Three-spin clusters in a Heisenberg magnet on a graph of seven sites and twelve bonds

Site i has spin sᵢ and spin vector Sᵢ (ħ = 1). Enclose the lowest eigenvalue E₀ of
  (a) H = 4S₁·S₂ + S₁·S₃ + 2S₂·S₃ + S₂·S₄ + 4S₃·S₅ + 4S₃·S₆ + 2S₃·S₇ + 2S₄·S₅ + 2S₄·S₆ + S₄·S₇ + 2S₅·S₇ + 2S₆·S₇, with all spins 1/2
  (b) H = 3S₁·S₂ + 2S₁·S₃ + 3S₂·S₃ + 2S₂·S₄ + 4S₃·S₅ + 3S₃·S₆ + 3S₃·S₇ + 4S₄·S₅ + 2S₄·S₆ + 4S₄·S₇ + 3S₅·S₇ + 4S₆·S₇, with all spins 1/2

Bounds are rounded outwards (lower ones down, upper ones up). Percentages come from the rounded numbers as printed.

(a) Giving each term its own lowest eigenvalue, E₀ ≥ −81/4. On the doublets of three spins ½, the swaps 2Sᵢ·Sⱼ + ½ act as reflections in mirrors 60° apart. So a cluster with couplings u, v, w has the levels −(u + v + w)/4 ± R/2, with R² = u² + v² + w² − uv − uw − vw, and a quartet at (u + v + w)/4. Split H into these parts:
  (5/2)S₁·S₂ + S₁·S₃ + 2S₂·S₃ has R² = 25/4 + 1 + 4 − 5/2 − 5 − 2 = 7/4, minimum −11/8 − √7/4
  (3/2)S₁·S₂ + S₂·S₄ has R² = 9/4 + 1 − 3/2 = 7/4, minimum −5/8 − √7/4
  (3/2)S₃·S₅ + (3/2)S₄·S₅ has R² = 9/4 + 9/4 − 9/4 = 9/4, minimum −3/2
  (3/2)S₃·S₆ + (3/2)S₄·S₆ has R² = 9/4, minimum −3/2
  S₃·S₅ + S₃·S₆ has R² = 1 + 1 − 1 = 1, minimum −1
  (3/2)S₃·S₅ + (3/2)S₃·S₇ + (3/2)S₅·S₇ has R² = 9/4 + 9/4 + 9/4 − 9/4 − 9/4 − 9/4 = 0, minimum −9/8
  (3/2)S₃·S₆ + (1/2)S₃·S₇ + (3/2)S₆·S₇ has R² = 9/4 + 1/4 + 9/4 − 3/4 − 9/4 − 3/4 = 1, minimum −11/8
  (1/2)S₄·S₅ + (1/2)S₄·S₇ + (1/2)S₅·S₇ has R² = 1/4 + 1/4 + 1/4 − 1/4 − 1/4 − 1/4 = 0, minimum −3/8
  (1/2)S₄·S₆ + (1/2)S₄·S₇ + (1/2)S₆·S₇ has R² = 0, minimum −3/8
The shared terms add up: 5/2 + 3/2 = 4 for S₁·S₂; 3/2 + 1 + 3/2 = 4 for S₃·S₅, S₃·S₆; 3/2 + 1/2 = 2 for S₄·S₅, S₄·S₆, S₃·S₇, S₅·S₇, S₆·S₇; 1/2 + 1/2 = 1 for S₄·S₇. So E₀ ≥ −37/4 − √7/2 ≥ −10.5729.

For an upper bound, take the state with
  S₃ + S₄ (spin 1) and S₅ + S₆ (spin 1) coupled to spin 0, with scalar product −2
  the singlet S₁·S₂ = −3/4
  S₇ᶻ = 1/2
In a group of sites at its largest spin p, Sᵢ acts as sᵢ/p times the group's spin, and an inner bond gives sᵢsⱼ. A bond between separate factors of the state gives ⟨Sᵢᶻ⟩⟨Sⱼᶻ⟩. This gives ⟨H⟩ = 4·(−3/4) + 4·(−1/2) + 4·(−1/2) + 2·(−1/2) + 2·(−1/2) = −9.

Hence −10.5729 ≤ E₀ ≤ −9, a gap of 17% of the trial energy's depth below the spectrum's mean (at 0). Numerically (uncertified) E₀ ≈ −9.2628, so the lower bound has 83% of the slack.

(b) Term by term, E₀ ≥ −111/4. Split H into these parts:
  2S₁·S₂ + 2S₁·S₃ + 2S₂·S₃ has R² = 4 + 4 + 4 − 4 − 4 − 4 = 0, minimum −3/2
  S₁·S₂ + S₂·S₄ has R² = 1, minimum −1
  S₂·S₃ + S₃·S₅ has R² = 1, minimum −1
  S₂·S₄ + S₄·S₅ has R² = 1, minimum −1
  S₃·S₅ + S₄·S₅ has R² = 1, minimum −1
  S₃·S₅ + S₃·S₆ has R² = 1, minimum −1
  S₃·S₅ + S₃·S₇ + S₅·S₇ has R² = 1 + 1 + 1 − 1 − 1 − 1 = 0, minimum −3/4
  2S₃·S₆ + 2S₃·S₇ + 2S₆·S₇ has R² = 0, minimum −3/2
  2S₄·S₅ + 2S₄·S₇ + 2S₅·S₇ has R² = 0, minimum −3/2
  2S₄·S₆ + 2S₄·S₇ + 2S₆·S₇ has R² = 0, minimum −3/2
Here 2 + 1 = 3 for S₁·S₂, S₂·S₃; 1 + 1 = 2 for S₂·S₄; 1 + 1 + 1 + 1 = 4 for S₃·S₅; 1 + 1 + 2 = 4 for S₄·S₅; 1 + 2 = 3 for S₃·S₆, S₃·S₇, S₅·S₇; 2 + 2 = 4 for S₆·S₇, S₄·S₇. So E₀ ≥ −47/4 = −11.75.

For an upper bound, take 4a + 2b − 3c − 2d, where a = (1,2)(3,5)(6,7), b = (1,2)(3,7)(4,6), c = (2,3)(4,5)(6,7), d = (2,4)(3,5)(6,7) are products of singlets (↑↓ − ↓↑)/√2, with the free spin up. Between two of them, Sᵢ·Sⱼ is −3/4 or 3/4 times the overlap if their bonds link i to j in an odd or even number of steps, and otherwise 0. So
  ⟨a|H|a⟩ = (3/4)(−3 − 4 − 4) = −33/4
  ⟨a|b⟩ = −1/4, ⟨a|H|b⟩ = (−3/16)(−3 − 4 + 3 − 3 + 4 − 2 + 4 + 3 − 4) = 3/8
  ⟨a|c⟩ = −1/4, ⟨a|H|c⟩ = (−3/16)(−3 + 2 − 3 − 2 − 4 − 4 − 4) = 27/8
  ⟨a|d⟩ = −1/2, ⟨a|H|d⟩ = (−3/8)(−3 − 2 − 4 − 4) = 39/8
  ⟨b|H|b⟩ = (3/4)(−3 − 3 − 2) = −6
  ⟨b|c⟩ = −1/8, ⟨b|H|c⟩ = (−3/32)(−3 + 2 − 3 + 2 + 4 + 3 − 3 − 4 − 2 + 4 − 3 − 4) = 21/32
  ⟨b|d⟩ = 1/8, ⟨b|H|d⟩ = (3/32)(−3 − 2 + 3 − 2 − 4 + 3 − 3 + 4 − 2 + 4 + 3 − 4) = −9/32
  ⟨c|H|c⟩ = (3/4)(−3 − 4 − 4) = −33/4
  ⟨c|d⟩ = 1/2, ⟨c|H|d⟩ = (3/8)(−3 − 2 − 4 − 4 − 4) = −51/8
  ⟨d|H|d⟩ = (3/4)(−2 − 4 − 4) = −15/2
and ⟨H⟩ = [16·(−33/4) + 16·(3/8) − 24·(27/8) − 16·(39/8) + 4·(−6) − 12·(21/32) − 8·(−9/32) + 9·(−33/4) + 12·(−51/8) + 4·(−15/2)]/[16 + 16·(−1/4) − 24·(−1/4) − 16·(−1/2) + 4 − 12·(−1/8) − 8·(1/8) + 9 + 12·(1/2) + 4] = −1321/132 ≤ −10.0075.

Hence −11.75 ≤ E₀ ≤ −10.0075, a gap of 17% of the trial energy's depth below the spectrum's mean (at 0). Numerically E₀ ≈ −10.1212, so the lower bound has 93% of the slack.